Ground-state bootstrap of a chain of double wells

On the whole of ℝ³, with ħ = 1, H = ½(p_x² + p_y² + p_z²) + V and
  V = −2(x² + y² + z²) + (x⁴ + y⁴ + z⁴) + 2(y − z)² + 0.5(x − y)².
Bound the ground energy E₀ on both sides.

Bounds, including derived ones, are rounded outwards (lower ones down, upper ones up). Widths and growth factors come from the printed numbers, and keep two significant digits.

Expanded, V = x⁴ + y⁴ + z⁴ − 1.5x² − xy + 0.5y² − 4yz. The ground state is invariant under (x, y, z) → (−x, −y, −z). The partial derivatives of V are
  V_x = 4x³ − 3x − y
  V_y = 4y³ − x + y − 4z
  V_z = 4z³ − 4y
Stationarity, ⟨[H, O]⟩ = 0, gives
  O = xp_x: ⟨p_x²⟩ = 4⟨x⁴⟩ − 3⟨x²⟩ − ⟨xy⟩
  O = yp_y: ⟨p_y²⟩ = 4⟨y⁴⟩ − ⟨xy⟩ + ⟨y²⟩ − 4⟨yz⟩
  O = zp_z: ⟨p_z²⟩ = 4⟨z⁴⟩ − 4⟨yz⟩
  O = xp_y − yp_x: −4⟨x³y⟩ + 4⟨xy³⟩ − ⟨x²⟩ + 4⟨xy⟩ − 4⟨xz⟩ + ⟨y²⟩ = 0
  O = xp_z − zp_x: −4⟨x³z⟩ + 4⟨xz³⟩ − 4⟨xy⟩ + 3⟨xz⟩ + ⟨yz⟩ = 0
So E₀ = ⟨ε⟩, with ε = 3x⁴ + 3y⁴ + 3z⁴ − 3x² − 2xy + y² − 8yz.

Every state has ⟨O†O⟩ ≥ 0, and the ground state also has ⟨O†[H, O]⟩ ≥ 0, as O cannot lower its energy. For O = ∂_x + W, with a polynomial W, these are ⟨P⟩ ≥ 0 and ⟨N⟩ ≥ 0, where
  P = xV_x + W² − W_x, N = ½V_xx − 2WV_x + 0.5|∇W|², and likewise in the other variables.

From below:
  O = ∂_x + 0.9x − 0.5y − 0.2z: P₁ = 4x⁴ − 2.19x² − 1.9xy − 0.36xz + 0.25y² + 0.2yz + 0.04z² − 0.9
  O = ∂_y − 0.5x + 1.8y − 1.2z: P₂ = 4y⁴ + 0.25x² − 2.8xy + 1.2xz + 4.24y² − 8.32yz + 1.44z² − 1.8
  O = ∂_z − 0.2x − 1.2y + 1.6z: P₃ = 4z⁴ + 0.04x² + 0.48xy − 0.64xz + 1.44y² − 7.84yz + 2.56z² − 1.6
  ε − 0.5P₁ − 0.5P₂ − 0.5P₃ = x⁴ + y⁴ + z⁴ − 2.05x² + 0.11xy − 0.1xz − 1.965y² − 0.02yz − 2.02z² + 2.15
This equals −1.15 + vᵀGv, where the positive pivots of G's Gaussian elimination show that it is a sum of squares:
  v = (z², yz, y², xz, xy, x², 1), G = [1, 0, −0.02, 0, −0.025, −0.02, −1.01; 0, 0.04, 0, 0.025, −0.023, 0.005, −0.01; −0.02, 0, 1, 0.023, 0, −0.02, −0.9825; 0, 0.025, 0.023, 0.04, −0.005, 0, −0.05; −0.025, −0.023, 0, −0.005, 0.04, 0, 0.055; −0.02, 0.005, −0.02, 0, 0, 1, −1.025; −1.01, −0.01, −0.9825, −0.05, 0.055, −1.025, 3.3], pivots ≈ 1.0, 0.040, 1.0, 0.024, 0.022, 1.0, 0.058
Hence E₀ ≥ −1.15.

From above:
  O = ∂_x + 2.5x − 0.1y: N₄ = −20x⁴ + 0.8x³y + 21x² + 4.4xy − 0.2y² + 1.63
  O = ∂_y − 0.1x + 2.9y − 0.4z: N₅ = 0.8xy³ − 23.2y⁴ + 3.2y³z − 0.2x² + 6xy − 1.6xz + 0.2y² + 24yz − 3.2z² + 4.79
  O = ∂_z − 0.4y + 3z: N₆ = 3.2yz³ − 24z⁴ − 3.2y² + 24yz + 6z² + 4.58
  −ε − 0.16N₄ − 0.16N₅ − 0.15N₆ = 0.2x⁴ − 0.128x³y − 0.128xy³ + 0.712y⁴ − 0.512y³z − 0.48yz³ + 0.6z⁴ − 0.328x² + 0.336xy + 0.256xz − 0.52y² + 0.56yz − 0.388z² − 1.7142
This equals −2.3 + vᵀGv:
  v = (z², yz, y², xz, xy, x², 1), G = [0.6, −0.24, −0.17, 0, −0.073, −0.05, −0.194; −0.24, 0.34, −0.256, 0.073, 0.13, 0.001, 0.28; −0.17, −0.256, 0.712, −0.13, −0.064, −0.06, −0.26; 0, 0.073, −0.13, 0.1, −0.001, 0, 0.128; −0.073, 0.13, −0.064, −0.001, 0.12, −0.064, 0.168; −0.05, 0.001, −0.06, 0, −0.064, 0.2, −0.164; −0.194, 0.28, −0.26, 0.128, 0.168, −0.164, 0.5858], pivots ≈ 0.60, 0.24, 0.23, 0.073, 0.051, 0.11, 0.048
Hence E₀ ≤ 2.3.

Give weight 1 to x, y and z and weight 2 to each momentum. Both conditions, for all O up to a total weight, and stationarity, for products of two such O, form a semidefinite program in the moments. Its least and greatest ⟨H⟩ bound E₀, and its duals are checked exactly. The width between the bounds is relative to the zero-point energy, E₀ − min V ≈ 4.05.

constraints | free moments | lower | upper | width | seconds
⟨V⟩ with position moments only | 21 | −3.0001 | none | — | 0.01
weight 2, without ⟨O†[H, O]⟩ ≥ 0 | 18 | −0.89 | none | — | 0.02
weight 2 (13 operators) | 18 | −0.89 | 2.13 | 0.75 | 0.03
weight 3 (32 operators) | 52 | 0.975 | 1.47 | 0.12 | 0.2
weight 4 (71 operators) | 109 | 1.0465 | 1.17 | 0.030 | 2
weight 5 (140 operators) | 225 | 1.048223 | 1.0504 | 5.4×10⁻⁴ | 40

Trial states give E₀ ≤ 1.37 (Hartree product) and E₀ ≤ 1.048249 (24 oscillator states a variable). The bootstrap's upper bound passes the first at weight 4.

With constraints left out at weight 4, each bound's distance from the opposite end of the best interval, [1.048223, 1.048249], grows by the factor in brackets:

restriction | lower | upper
momenta appear in no product | 0.94 (×62) | 1.87 (×6.7)
no O above weight 2 mixes variables | 1.028 (×12) | 1.24 (×1.6)
⟨O†O⟩ only without momenta | 0.49 (×320) | 1.41 (×3.0)
⟨O†[H, O]⟩ ≥ 0 only to weight 3, stationarity kept | 0.975 (×42) | 1.47 (×3.5)
no O of weight 4 acts on x | 1.018 (×17) | 1.30 (×2.1)

The same constraints bound other means. The further columns are uncertified.

mean of | certified at weight 4 | a loose optimum at weight 2, without ⟨O†[H, O]⟩ ≥ 0 | Hartree product state
x² | [0.521, 0.593] | 1.03 | 0.59
y² | [0.489, 0.588] | 0.99 | 0.61
z² | [0.515, 0.607] | 1.01 | 0.63
xy | [0.20, 0.34] | 0.68 | 0.31
yz | [0.33, 0.45] | 0.83 | 0.43
xz | [0.17, 0.32] | 0.65 | 0.32
x⁴ | [0.61, 0.75] | 1.06 | 0.73
p_x² | [0.70, 0.87] | 0.46 | 0.84

O = x + 0.98y + 0.89z − 0.09x³ − 0.15x²y has zero mean, ⟨O[H, O]⟩ ≤ 1.1576 and ⟨O²⟩ ≥ 2.3485, so E₁ − E₀ ≤ 0.493 (diagonalization gives 0.401). The variance of x is at least 0.521, so the dipole sum rule makes its polarizability at least 4 × 0.521² ≥ 1.085. The harmonic approximation min V + ½Σω, with min V ≈ −3 and ω ≈ 2.83, 3.07, 4.07, gives 1.985, which is provably too high.